A two-dimensional donor in a disc with a magnetic field: hypervirial bounds

In effective atomic units, H = ½(−i∇ + A)² − 1/r acts in the 2D continuum region r < 0.25, with ψ = 0 at r = 0.25. The vector potential A_φ = 32r describes a uniform field B = 64. States go as e^(imφ). Use moments of the density to locate E, the second level with m = 0, and its force on the wall at r = R = 0.25, meaning −∂E/∂R at fixed potential. Levels are counted within that sector.

Bounds, including intermediate ones, are rounded outwards (lower ones down, upper ones up). Gaps come from the printed numbers.

Here ½(m/r + A_φ)² = 512r². With r = 0.25x and e = 0.125E, u = √r × (radial function) obeys −u″ + Qu = eu, where Q = −(1/4)/x² − (1/2)/x + 4x². Let ∫u² dx = 1 and w = u′(1)². For g(0) = 0, the commutator with g∂ + ∂g gives ⟨Dg⟩ = g(1)w, where Dg = ½g‴ + 2(e − Q)g′ − Q′g. So
  g = x: w = 2e + ½⟨1/x⟩ − 16⟨x²⟩
  g = x²: w = 4e⟨x⟩ + ½⟨1/x⟩ + 3/2 − 24⟨x³⟩
  g = x³: w = 6e⟨x²⟩ + 4 + (5/2)⟨x⟩ − 32⟨x⁴⟩
  g = x⁴: w = 8e⟨x³⟩ + (27/2)⟨x⟩ + (7/2)⟨x²⟩ − 40⟨x⁵⟩
  g = x⁵: w = 10e⟨x⁴⟩ + 32⟨x²⟩ + (9/2)⟨x³⟩ − 48⟨x⁶⟩
  g = x⁶: w = 12e⟨x⁵⟩ + (125/2)⟨x³⟩ + (11/2)⟨x⁴⟩ − 56⟨x⁷⟩
  g = x⁷: w = 14e⟨x⁶⟩ + 108⟨x⁴⟩ + (13/2)⟨x⁵⟩ − 64⟨x⁸⟩
  g = x⁸: w = 16e⟨x⁷⟩ + (343/2)⟨x⁵⟩ + (15/2)⟨x⁶⟩ − 72⟨x⁹⟩
If Dg > 0 inside and g(1) ≤ 0, the two sides have opposite signs, so no level has that e. Dg is linear in e, so checking two energies excludes all between. The windows below are placed knowing the levels, from local-energy bounds.

g = −2x + 3x² + 23x³ − 64x⁴ + 56x⁵ − 16x⁶ has g(1) = 0 and
  x·Dg = e(−4x + 12x² + 138x³ − 512x⁴ + 560x⁵ − 192x⁶) + 1/2 + (193/2)x − (1613/2)x² + 1600x³ − 820x⁴ − 824x⁵ + 2560x⁶ − 2688x⁷ + 896x⁸.
At e = 11 that is 1/2 + (105/2)x − (1349/2)x² + 3118x³ − 6452x⁴ + 5336x⁵ + 448x⁶ − 2688x⁷ + 896x⁸, which stays above 0.15 on 0 < x < 1, coming closest near x = 0.26.
At e = 16 that is 1/2 + (65/2)x − (1229/2)x² + 3808x³ − 9012x⁴ + 8136x⁵ − 512x⁶ − 2688x⁷ + 896x⁸, which stays above 0.42 on 0 < x < 1, coming closest near x = 0.14.
This excludes 11 ≤ e ≤ 16.

g = −2x + 3x² + 21x³ − 28x⁴ − 99x⁵ + 248x⁶ − 197x⁷ + 54x⁸ has g(1) = 0 and
  x·Dg = e(−4x + 12x² + 126x³ − 224x⁴ − 990x⁵ + 2976x⁶ − 2758x⁷ + 864x⁸) + 1/2 + (177/2)x − (651/2)x² − 3234x³ + (29965/2)x⁴ − 20584x⁵ + (18201/2)x⁶ + 5157x⁷ − 13888x⁸ + 12608x⁹ − 3888x¹⁰.
At e = 18 that is 1/2 + (33/2)x − (219/2)x² − 966x³ + (21901/2)x⁴ − 38404x⁵ + (125337/2)x⁶ − 44487x⁷ + 1664x⁸ + 12608x⁹ − 3888x¹⁰, which stays above 0.18 on 0 < x < 1, coming closest near x = 0.87.
At e = 22 that is 1/2 + ½x − (123/2)x² − 462x³ + (20109/2)x⁴ − 42364x⁵ + (149145/2)x⁶ − 55519x⁷ + 5120x⁸ + 12608x⁹ − 3888x¹⁰, which stays above 0.1 on 0 < x < 1, coming closest near x = 0.11.
This excludes 18 ≤ e ≤ 22.

Local-energy bounds show that the second level is the only one between e = 22 and 52, with the next Δ ≈ 44.2 higher. For each degree of g, linear programs extend chains of excluded windows inwards from those two values until the steps become small, each aimed part of the way to the known level and checked exactly. On what is left, any g with g(1) = 1 puts w between the extremes of Dg.
degree | new windows | e ≥ | e ≤ | gap/Δ | w ≥ | w ≤ | seconds
4 | 0 | 22 | 52 | 0.68 | – | – | 0.05
6 | 0 | 22 | 52 | 0.68 | – | – | 0.07
8 | 3 | 24 | 52 | 0.63 | – | – | 0.1
10 | 10 | 26.3 | 33.2 | 0.16 | 50 | 63 | 0.3
12 | 18 | 28.3 | 31.3 | 0.068 | 53.9 | 59.3 | 0.7
14 | 22 | 28.8 | 30.2 | 0.032 | 54.8 | 57.4 | 0.9
16 | 16 | 29.06 | 29.98 | 0.021 | 55.3 | 57.0 | 1
The best of these give 232.4 ≤ E ≤ 239.9, and the force w/(2R³) = w/0.03125 lies between 1769 and 1824.

The eigenfunction has e ≈ 29.54, ⟨1/x⟩ ≈ 4.405, ⟨x⟩ ≈ 0.4903 and ⟨x²⟩ ≈ 0.3180 (uncertified), so the first relation reads w ≈ 59.08 + 2.20 − 5.09 ≈ 56.2.